Counting the levels of the cubic soft-core Coulomb potential

In the continuum in three dimensions, H = −½∇² + V(r) in atomic units, with V(r) = −1/(r³ + 1)^(1/3). For E = −0.006, −0.01 and −0.024, limit the number N(ℓ) of levels below E with angular momentum ℓ, and the total Σ(2ℓ + 1)N(ℓ).

Limits and their constants are rounded outwards to the digits shown (lower ones down, upper ones up), before being turned into whole counts. The tables' limits and the percentages come from the printed numbers.

In t = ln r, N(ℓ) counts the levels of −d²/dt² − q below −λ², where λ = ℓ + ½ and q = r²(E − V)/0.5. At E = −0.006, q = 2r²/(1 + r³)^(1/3) − 0.012r², which peaks at r ≈ 83 and vanishes at 167. As q ≤ 83.34 ≤ 9.5², only ℓ ≤ 8 can count (Hardy). Each nodal interval needs its own share of ∫q₊^p dt, where q₊ = max(q, 0) (Bargmann for p = 1, otherwise Glaser–Martin–Grosse–Thirring):
∫q₊ dt ≈ 165.30, times 1/2, gives N ≤ 82.65/λ
∫q₊² dt ≈ 9255.8, times 3/16, gives N ≤ 1736/λ³
∫q₊⁴ dt ≈ 4.4091×10⁷, times 945/8192, gives N ≤ 5087000/λ⁷
∫√q₊ dt ≈ 27.140, times 2/π, gives N ≤ 17.28, as V is monotonic (Calogero–Cohn)
Solvable wells in t, with y ∝ r^b, give both limits. Morse's c + A(2y − y²) has ⌈(√A − √(λ² − c))/|b| − ½⌉ levels. A negative count means none. Interval arithmetic proves:
(a) Aimed at ℓ = 0, y = r/83 allows q ≥ −0.53 + 83(2y − y²), so N ≥ ⌈8.610 − √(λ² + 0.53)⌉.
(b) Aimed at ℓ = 6, y = r/83 allows q ≤ 2.4 + 81(2y − y²), so N ≤ ⌈8.500 − √(λ² − 2.4)⌉ for λ² > 2.4.
(c) Aimed at ℓ = 0, y = r/90 allows q ≤ 91(2y − y²), so N ≤ ⌈9.040 − λ⌉.
The table has the three integral limits that depend on λ, which are to be rounded down, and the lettered ones, which are to be rounded up. Then come the range that all the limits prove, Calogero and Cohn's included, and the true N from a validated node count.
ℓ | p=1 | p=2 | p=4 | (a) | (b) | (c) | proved | N
0 | 165.3 | 13900 | 652000000 | 7.72 | none | 8.54 | 8–9 | 8
1 | 55.1 | 515 | 298000 | 6.94 | none | 7.54 | 7–8 | 8
2 | 33.1 | 112 | 8340 | 6.006 | 6.54 | 6.54 | 7 | 7
3 | 23.7 | 40.5 | 791 | 5.03 | 5.37 | 5.54 | 6 | 6
4 | 18.4 | 19.1 | 137 | 4.05 | 4.28 | 4.54 | 5 | 5
5 | 15.1 | 10.5 | 33.5 | 3.06 | 3.23 | 3.54 | 4 | 4
6 | 12.8 | 6.33 | 10.4 | 2.06 | 2.19 | 2.54 | 3 | 3
7 | 11.1 | 4.12 | 3.82 | 1.07 | 1.17 | 1.54 | 2 | 2
8 | 9.73 | 2.83 | 1.59 | 0.07 | 0.15 | 0.54 | 1 | 1
The total, 284, is bracketed by 8 + 21 + 35 + 42 + 45 + 44 + 39 + 30 + 17 = 281 and 9 + 24 + 35 + 42 + 45 + 44 + 39 + 30 + 17 = 285. For ℓ ≤ 8, Bargmann alone allows 1457, and all the integrals 675. Numerically, as λ rises from ½, N drops at λ ≈ 1.59, 2.62, 3.63, 4.63, 5.63, 6.63, 7.63 and 8.63. These have Σλ ≈ 40.99 and Σλ³ ≈ 1726, which are 50% and 99% of their Lieb–Thirring limits, 82.65 and 1736.

At E = −0.01, q = 2r²/(1 + r³)^(1/3) − 0.02r², which peaks at r ≈ 50 and vanishes at 100. As q ≤ 50 ≤ 7.5², only ℓ ≤ 6 can count. The integrals are about 98.631, 3330.0, 5713800 and 20.675, so N ≤ 49.32/λ, 624.4/λ³, 659200/λ⁷ and 13.17.
(a) Aimed at ℓ = 0, y = r/50 allows q ≥ −0.53 + 50(2y − y²), so N ≥ ⌈6.571 − √(λ² + 0.53)⌉.
(b) Aimed at ℓ = 0, y = r/50 allows q ≤ 50(2y − y²), so N ≤ ⌈6.572 − λ⌉.
ℓ | p=1 | p=2 | p=4 | (a) | (b) | proved | N
0 | 98.7 | 5000 | 84400000 | 5.68 | 6.08 | 6–7 | 6
1 | 32.9 | 186 | 38600 | 4.90 | 5.08 | 5–6 | 6
2 | 19.8 | 39.97 | 1090 | 3.96 | 4.08 | 4–5 | 5
3 | 14.1 | 14.6 | 103 | 2.99 | 3.08 | 3–4 | 4
4 | 10.96 | 6.86 | 17.7 | 2.01 | 2.08 | 3 | 3
5 | 8.97 | 3.76 | 4.33 | 1.02 | 1.08 | 2 | 2
6 | 7.59 | 2.28 | 1.35 | 0.03 | 0.08 | 1 | 1
The total, 139, is bracketed by 6 + 15 + 20 + 21 + 27 + 22 + 13 = 124 and 7 + 18 + 25 + 28 + 27 + 22 + 13 = 140.

At E = −0.024, q = 2r²/(1 + r³)^(1/3) − 0.048r², which peaks at r ≈ 21 and vanishes at 41.7. As q ≤ 20.84 ≤ 5.5², only ℓ ≤ 4 can count. The integrals are about 40.298, 575.48, 172040 and 12.795, so N ≤ 20.15/λ, 107.91/λ³, 19850/λ⁷ and 8.15.
(a) Aimed at ℓ = 3, y = r/21 allows q ≥ −1.21 + 22(2y − y²), so N ≥ ⌈4.190 − √(λ² + 1.21)⌉.
(b) Aimed at ℓ = 0, y = r/19 allows q ≥ −0.59 + 20(2y − y²), so N ≥ ⌈3.972 − √(λ² + 0.59)⌉.
(c) Aimed at ℓ = 0, y = r/21 allows q ≤ 21(2y − y²), so N ≤ ⌈4.083 − λ⌉.
ℓ | p=1 | p=2 | p=4 | (a) | (b) | (c) | proved | N
0 | 40.3 | 864 | 2550000 | 2.98 | 3.05 | 3.59 | 4 | 4
1 | 13.5 | 31.98 | 1170 | 2.32 | 2.28 | 2.59 | 3 | 3
2 | 8.06 | 6.91 | 32.6 | 1.45 | 1.35 | 1.59 | 2 | 2
3 | 5.76 | 2.52 | 3.09 | 0.52 | 0.38 | 0.59 | 1 | 1
4 | 4.48 | 1.19 | 0.54 | −0.45 | −0.60 | −0.41 | 0 | 0
The total is exactly 4 + 9 + 10 + 7 = 30.